Bounds from closed walks for the mass-imbalanced Hubbard model on a two-dimensional net with hexagons, 8-rings and four sites per cell at n = 1

Spin-½ electrons move on an infinite two-dimensional lattice with sites A, B, C and D in each cell. Each cell's bonds, with the far end's cell offset in brackets, are of three types:
  α: A–B, A–D, with t↑ = 1, t↓ = 0.6
  β: C–D, B–C(1,1), with t↑ = 1, t↓ = 0.6
  γ: B–D(1,0), D–B(1,0), with t↑ = 1.5, t↓ = 0.9
Coordination numbers are 2 for A and C, and 4 for B and D.

  H = Σ_bonds [−t↑ T↑_ij − t↓ T↓_ij] + Σ_sites U d_i,

with T↑_ij = c†_i↑ c_j↑ + h.c., T↓_ij = c†_i↓ c_j↓ + h.c., n_i = n_i↑ + n_i↓ and d_i = n_i↑ n_i↓. Here U = 4. There is n = 1 electron per site, with any magnetization, and e is the ground-state energy per site. What do closed walks prove about e and ⟨d⟩?

Bounds are rounded outwards (lower ones down, upper ones up). Gaps come from the printed bounds, as does the percentage after “at least”, which is rounded down.

The Langer–Mattis bound. The lattice is bipartite, so averaging over particle–hole conjugation makes every ⟨n_iσ⟩ = ½. Then b_iσ = (2n_i,−σ − 1)c_iσ has {b, b†} = 1 and ⟨{c, b†}⟩ = 0, so c and b obey Pauli's principle as two orbitals would. Since d = (c†b + b†c)/4 + n_σ/2, H is quadratic in them apart from U/4 per site, and a level ε of the spin-up hopping matrix gives the block [[ε, 0.625], [0.625, 0]] for spin up and 0.6 times that for spin down, with U shared in the ratio of the hoppings. Filling the negative levels gives
  e ≥ 1 − avg √(0.64ε² + 1),
where avg is the mean over that matrix's spectrum. The Fermi sea of the mean hopping in a staggered magnetic field ±Δ has ⟨d_i⟩ = ¼ − m_i², m_i being its staggered shift of ⟨n_i↑⟩. With |U|m² ≥ 2Δm − Δ²/|U|,
  e ≤ 1 + Δ²/4 − avg √(0.64ε² + Δ²).

At wave vector k the levels solve ε⁴ − (8.5 + 4.5 cos 2k₁)ε² + (6 cos k₁ + 3 cos k₂ + 3 cos(2k₁ + k₂))ε + 2 − 2 cos(k₁ + k₂) = 0. Let w count the walks of j steps to each site, weighted by the product of their t. Then Σw², averaged over the start, is M_2j = avg ε^2j.
  From A, by j:
    1: 1 on B, D. Σw² = 2.
    2: 2 on A; 1.5 on B(−1,0), D(−1,0), B(1,0), D(1,0); 1 on C, C(1,1). Σw² = 15.
    3: 7.5 on B, D; 3 on A(−1,0), A(1,0); 2.25 on B(−2,0), D(−2,0), B(2,0), D(2,0); 1.5 on C(−1,0), C(0,1), C(1,0), C(2,1); 1 on B(−1,−1), D(1,1). Σw² = 161.75.
    4: 19.125 on 4 sites; 15 on A; 8.5 on C, C(1,1); 4.5 on A(−2,0), A(2,0); 3.375 on 4 sites; 2.25 on 4 sites; 1.5 on 8 sites; 1 on A(−1,−1), A(1,1). Σw² = 1958.875.
  From B (and likewise D), by j:
    1: 1.5 on D(−1,0), D(1,0); 1 on A, C(1,1). Σw² = 6.5.
    2: 6.5 on B; 2.25 on B(−2,0), B(2,0); 1.5 on A(−1,0), C(−1,0), A(1,0), C(1,0); 1 on D, D(1,1). Σw² = 63.375.
    3: 16.125 on D(−1,0), D(1,0); 7.5 on A, C(1,1); 3.375 on D(−3,0), D(3,0); 3 on B(−1,0), B(1,0); 2.25 on A(−2,0), C(−1,1), A(2,0), C(3,1); 1.5 on B(−2,−1), B(0,−1), B(0,1), B(2,1); 1 on C, A(1,1). Σw² = 704.5625.
  From C, by j:
    1: 1 on B(−1,−1), D. Σw² = 2.
    2: 2 on C; 1.5 on D(−2,−1), B(−1,0), D(0,−1), B(1,0); 1 on A(−1,−1), A. Σw² = 15.
    3: 7.5 on B(−1,−1), D; 2.25 on B(−3,−1), D(−2,0), B(1,−1), D(2,0); 1.5 on A(−2,−1), C(−2,−1), A(−1,0), A(0,−1), C(0,−1), C(0,1), A(1,0), C(2,1); 1 on D(−1,−1), B. Σw² = 152.75.
    4: 17.625 on 4 sites; 15 on C; 8.5 on A(−1,−1), A; 4.5 on C(−2,0), C(2,0); 3.375 on 4 sites; 3 on 4 sites; 2.25 on 4 sites; 1.5 on 4 sites; 1 on C(−1,−1), C(1,1). Σw² = 1765.375.
Carried on to j = 6, this gives M_2 = (2 + 2 × 6.5 + 2)/4 = 4.25, M_4 = (15 + 2 × 63.375 + 15)/4 = 39.1875, M_6 = (161.75 + 2 × 704.5625 + 152.75)/4 = 430.90625, M_8 ≈ 5138.5, M_10 ≈ 64477 and M_12 ≈ 838930. Numbers marked ≈ are rounded from exact fractions, which the later steps use.

In x = ε², the square root has negative even derivatives and positive odd ones. So Gauss's quadrature overestimates its mean, and Radau's, with an extra node at x = 0, underestimates it.
  One Gauss node, at M_2: e ≥ 1 − √(0.64 × 4.25 + 1) ≥ −0.9288.
  One Radau node, at M_4/M_2 = 627/68 with weight M_2²/M_4 = 289/627, and Δ = 1.6: 1 + 0.64 − (338/627) × 1.6 − (289/627)√(0.64 × 627/68 + 2.56) gives e ≤ −0.5632.
More nodes are zeros of the orthogonal polynomials P_(j+1) = εP_j − a_j P_(j−1), with a_j = 4.25, 169/34, 75697/22984, ≈4.2349, ≈4.3107, ≈3.8033. An equation with ≈ has rounded coefficients, and the nodes solve the exact one. Each sum is of weight × square root, and its bound is certified from unrounded values.
  Gauss, to M_6: 5408x² − 67676x + 75697 = 0 at 1.24173 and 11.27232; 0.70009 × 1.33967 + 0.29991 × 2.86606 ≈ 1.79745, so e ≥ −0.7975.
  Radau, to M_8, Δ = 1.5: x² − 16.749x + 53.046 ≈ 0 at 4.24094 and 12.50806; 0.39683 × 1.50000 + 0.39851 × 2.22805 + 0.20466 × 3.20237 ≈ 2.13854, so e ≤ −0.5760.
  Gauss, to M_10: x³ − 21.06x² + 106.99x − 60.338 ≈ 0 at 0.64281, 6.99191 and 13.42502; 0.57029 × 1.18802 + 0.29309 × 2.33983 + 0.13662 × 3.09710 ≈ 1.78642, so e ≥ −0.7865.
  Radau, to M_12, Δ = 1.5: x³ − 24.863x² + 170.69x − 262.09 ≈ 0 at 2.15117, 8.68720 and 14.02466; 0.30547 × 1.50000 + 0.35152 × 1.90440 + 0.24670 × 2.79460 + 0.09631 × 3.35049 ≈ 2.13975, so e ≤ −0.5772.
Walks of 16 steps give −0.7849 ≤ e ≤ −0.5773, and of 24 or 32 steps give −0.7845 ≤ e ≤ −0.5773, in <0.1 s. By Radau's rule the lower formula is at most −0.7844.

Anderson's bound instead spreads one cell of H − μN over equivalent terms of an operator h on the sites B00 A10 B10 C10 D10 B20, numbered from 1, and takes its lowest level over all particle numbers. Sites are named by position, so B10 is site B of cell (1,0). The best weights, at μ = 2, round to
  h = −0.2 T↓_23 − T↓_25 − 1.2 T↓_45 − 1.8(T↓_15 + T↓_56)/2 − 0.21 T↑_23 − 1.79 T↑_25 − 2 T↑_45 − 3(T↑_15 + T↑_56)/2 + 4 d_2 − 0.13 d_3 + 8.13 d_5 + 4 d_4 − 2 n_2 + 0.06 n_3 − 4.06 n_5 − 2 n_4.
With 0, 1, 2, … electrons the lowest levels are about 0.00, −6.40, −9.28, −10.81, −11.196, −11.201, −11.206, −11.206, −11.206, −10.82, −9.29, −6.41, 0.00. The proved minimum gives e ≥ [−11.2058 + 2 × 4]/4 ≥ −0.8015. A separate certificate, not shown, has less rounded coefficients, and its own minimum over all particle numbers gives −0.8003.
Below, U varies, and the best bounds' gap is relative to |upper bound|.
U | Langer–Mattis | cluster | upper bound | gap
1 | −1.1466 | −1.2229 | −1.0931 | 4.9%
2 | −0.9965 | −1.0586 | −0.8717 | 14%
4 | −0.7845 | −0.8003 | −0.5773 | 36%
8 | −0.5358 | −0.4926 | −0.3243 | 52%
16 | −0.3141 | −0.2538 | −0.1678 | 51%
The cluster is better at U = 8 and 16. At large U the two formulas tend to −5.44/|U| and −2.72/|U|.

At U = 4, a Hartree–Fock state in a doubled cell (local spins up to 0.44, hardly any net spin, densities that differ by up to 0.11 on equivalent sites) improves the upper bound to −0.5983, so at least 10% of the gap between the two 32-step bounds lies on the upper side. Thus −0.7845 ≤ e ≤ −0.5983. The lower bound comes from walks of 32 steps, by a separate certificate that is not shown. Since e is concave in U with slope ⟨d⟩, the chord to U = 16 gives ⟨d⟩ ≥ (−0.2538 + 0.5983)/12 ≥ 0.028, and that to U = 1 gives ⟨d⟩ ≤ (−0.5983 + 1.1466)/3 ≤ 0.183. Uncertified, the lower formula's slope is 0.086, and the best trial state has 0.107.